⁸⁴Mo in the p1/2–g9/2 shell model with a surface delta force, spin 0

⁸⁴Mo is modelled as four protons and four neutrons outside an inert ⁷⁶Sr core, in the finite basis of the orbits 1p1/2 and 0g9/2 at ε = 0 and 0.9 MeV. They interact only through the surface delta force −4πA δ(Ω₁₂), with all radial integrals set to 1 and A = 0.15 MeV for pairs of isospin 0 and 0.2 MeV for isospin 1. Bound E, the lowest of the 189 levels with spin I = 0 and either parity.

Bounds are rounded outwards (lower ones down, upper ones up). Gaps come from the printed numbers.

Diagonal elements of the interaction V, in MeV:
p1/2–p1/2, J = 0, 1: −0.20, −0.15
p1/2–g9/2, J = 4, 5: −0.30, −0.16 (T = 0) and 0, −0.18 (T = 1)
g9/2–g9/2, J = 0…9: −1.00, −0.39, −0.24, −0.17, −0.13, −0.14, −0.07, −0.15, −0.04, −0.27
Between J = 0 pairs in p1/2, g9/2, V ≈ [−0.20, −0.45; −0.45, −1.00].

Average over all determinants of protons (p1/2)² (g9/2)², neutrons (p1/2)² (g9/2)². Pair counts times means of the unrounded V, isospin 0 then 1, are 3·(−0.150) + 3·(−0.200) for p1/2–p1/2, 4·(−0.225) + 12·(−0.100) for p1/2–g9/2 and 2.2·(−0.205) + 3.8·(−0.111) for g9/2–g9/2. With Σε = 3.6, this centroid, taken without regard to spin, is −0.42.

H is the sum over 28 pairs of V + (ε₁ + ε₂)/7, whose lowest eigenvalues, with their (J, T), are at least −0.995 (0⁺, 1), −0.316 (1⁺, 0), −0.172 (4⁻, 0) and −0.054 (5⁻, 1). So E ≥ 28·(−0.995) ≥ −27.86. By Yang's bound one pair state holds at most 8·18/(2·24) = 3 pairs, so filling the multiplets gives E ≥ 9·(−0.995) + 9·(−0.316) + 10·(−0.172) ≥ −13.52.

Minimizing ⟨H⟩ over two-body density matrices that obey necessary conditions gives a lower bound. Coupled to good angular momentum, the matrix has 18 entries, with ⟨I²⟩ = 0. D, Q and G require ⟨O†O⟩ ≥ 0 for O = aa, a†a† and a†a, and T1 and T2 require ⟨O†O + OO†⟩ ≥ 0 for a†a†a† and a†a†a, in blocks labelled by the rank, parity and isospin of O. Where a row's optimum clearly violates a block not yet imposed, one is named.
conditions | blocks, largest size | E ≥ | gap | violated eigenvalue | time
D | 14, 2 | −17.757 | 561% | G(1⁺, 0): −4.1 | 9 ms
DQ | 28, 2 | −17.570 | 554% | G(1⁺, 0): −3.0 | 20 ms
DG | 38, 2 | −3.671 | 24% | Q(1⁺, 0): −0.18 | 30 ms
DQG | 52, 2 | −3.520 | 18% | T2(11/2⁺, 1/2): −0.060 | 40 ms
+T1 | 93, 5 | −3.520 | 18% | T2(11/2⁺, 1/2): −0.060 | 80 ms
+T2 | 140, 16 | −3.061 | 0.76% | – | 0.2 s
From above, diagonalization in the better parity sector (7,525 states, 0.2 s) gives −3.041. So −3.061 ≤ E ≤ −3.041 MeV, with the lower bound from the +T2 row, whose own certificate isn't printed. Gaps to that upper bound are shares of 2.621 MeV, the trial state's gain below the centroid.

In the trial state, the DQG certificate's squares make up its gap of 0.479 MeV (G 74%, D 20%, Q 6%). Of its 24 G blocks, these matter most. Listed, from unrounded values, are the lowest eigenvalue at the DQ optimum, the MeV lost if the block is dropped, its squares' value in the trial state, and the main transitions in its leading square (where that is well determined).
block | eigenvalue | loss | value | transitions
(0⁺, 1) | −0.33 | 2.5 | 0.01 | 73% g9/2→g9/2, 27% p1/2→p1/2
(1⁺, 1) | −0.88 | 0.51 | 0.23 | 78% g9/2→g9/2, 22% p1/2→p1/2
(5⁻, 0) | −1.56 | 0.47 | 0.05 | 82% g9/2→p1/2, 18% p1/2→g9/2
(1⁺, 0) | −3.00 | 0.33 | 0.005 | –
(3⁺, 0) | −0.51 | 0.28 | 0.01 | 100% g9/2→g9/2
(5⁺, 0) | −0.76 | 0.19 | 0.01 | 100% g9/2→g9/2
(7⁺, 0) | −0.80 | 0.14 | 0.02 | 100% g9/2→g9/2
(4⁻, 0) | −1.56 | 0.077 | 0.01 | 89% g9/2→p1/2, 11% p1/2→g9/2

The orbits' occupations (uncertified), and the number of pairs in the fullest J = 0 isotriplet:
optimum | p1/2 | g9/2 | pairs
DQ | 2.00 | 6.00 | 18.00
DQG | 3.16 | 4.84 | 3.52
+T1 | 3.16 | 4.84 | 3.52
+T2 | 3.42 | 4.58 | 3.30
diagonalization | 3.42 | 4.58 | 3.31

With ⟨H⟩ ≤ −3.04 added, the last rung proves that the lowest state has, on average, 3.19 to 3.62 nucleons in p1/2 and 4.38 to 4.81 in g9/2. So p1/2 holds at least 0.38 fewer than the 4 of simple filling.